Sums of squares for a spin-½ chain with XXZ, YY and ZZ terms

Each site n ∈ ℤ has a spin ½, with Pauli matrices Xₙ, Yₙ, Zₙ, and

H = Σₙ [−XₙXₙ₊₁Zₙ₊₂ − YₙYₙ₊₁ − 0.25 ZₙZₙ₊₁].

Bound the ground-state energy per site, e, by writing H as a constant plus squares.

Bounds are rounded outwards (lower ones down, upper ones up), but values after ≈ are rounded to the nearest. Gaps come from the printed numbers.

Term by term, e ≥ −2.25. Anticommuting terms do better: (−X₁X₂Z₃ − 0.25Z₂Z₃ − Y₃Y₄)² = 2.0625, so e ≥ −√2.0625 ≥ −1.437.

A square A†A has a nonnegative mean, and a Pauli string's lies in [−1, 1]. Write ≃ for equality once summed over translates.
A = 5 − Z₂Z₃ − 4Y₃Y₄ − 3X₁X₂Z₃ has A†A = 51 − 10Z₂Z₃ − 40Y₃Y₄ − 30X₁X₂Z₃ ≃ 51 − 40Y₁Y₂ − 10Z₁Z₂ − 30X₁X₂Z₃.
B = 2 − X₁X₂Z₃ − X₂X₃Z₄ − X₃X₄Z₅ has B†B = 7 − 4X₁X₂Z₃ − 4X₂X₃Z₄ − 4X₃X₄Z₅ ≃ 7 − 12X₁X₂Z₃.
The summand of H is then ≃ (1/40) A†A + (1/48) B†B − 341/240, so e ≥ −341/240 ≈ −1.4208.

Matrix-product states of bond dimension χ give e ≤ −1.202 (χ = 2), −1.236 (χ = 4), −1.251 (χ = 8) and −1.252 (χ = 16 to 32). From its unrounded means, the best has ⟨A†A⟩ = 5.08 and ⟨B†B⟩ = 2.0. With their weights these contribute 0.127 + 0.042 = 0.169, which up to rounding is its excess over −341/240. The best product state found has −1.000, which puts the correlation energy at about 0.252. Gaps to −1.252 below are fractions of that.

A semidefinite program finds the best squares built from all strings, of limited length, in a window of sites, with leftover terms of H bounded by their size:

most factors | most sites spanned | window | strings | e ≥ | gap | time
1 | 1 | 4 | 13 | −2.25 | 396% | 0.02 s
1 | 1 | 12 | 37 | −2.25 | 396% | 0.03 s
2 | 2 | 4 | 40 | −1.437 | 73% | 0.03 s
2 | 2 | 10 | 112 | −1.381 | 51% | 0.1 s
2 | 3 | 6 | 100 | −1.365 | 45% | 0.1 s
3 | 3 | 4 | 112 | −1.369 | 46% | 0.08 s
3 | 3 | 6 | 208 | −1.353 | 40% | 0.6 s
2 | 3 | 10 | 184 | −1.339 | 35% | 0.5 s
3 | 3 | 8 | 304 | −1.294 | 17% | 4 s
3 | 4 | 6 | 397 | −1.353 | 40% | 3 s

So −1.294 ≤ e ≤ −1.252. The lower bound comes from the row (3, 3, 8), by a separate certificate that is not printed. The row (2, 3, 10) falls from −1.339 to −1.361 when the squares may not use XₙZₙ₊₁ anywhere, −1.359 without YₙZₙ₊₁, −1.358 without Xₙ, −1.345 without XₙXₙ₊₁, −1.345 without XₙYₙ₊₁, −1.344 without Zₙ, −1.342 without XₙYₙ₊₂ and −1.341 without YₙYₙ₊₁. Other strings, which it uses no more than these, were not tested.

uncertified mean | best row's optimum | trial state
XₙXₙ₊₁Zₙ₊₂ | 0.441 | 0.417
YₙYₙ₊₁ | 0.798 | 0.756
ZₙZₙ₊₁ | 0.218 | 0.318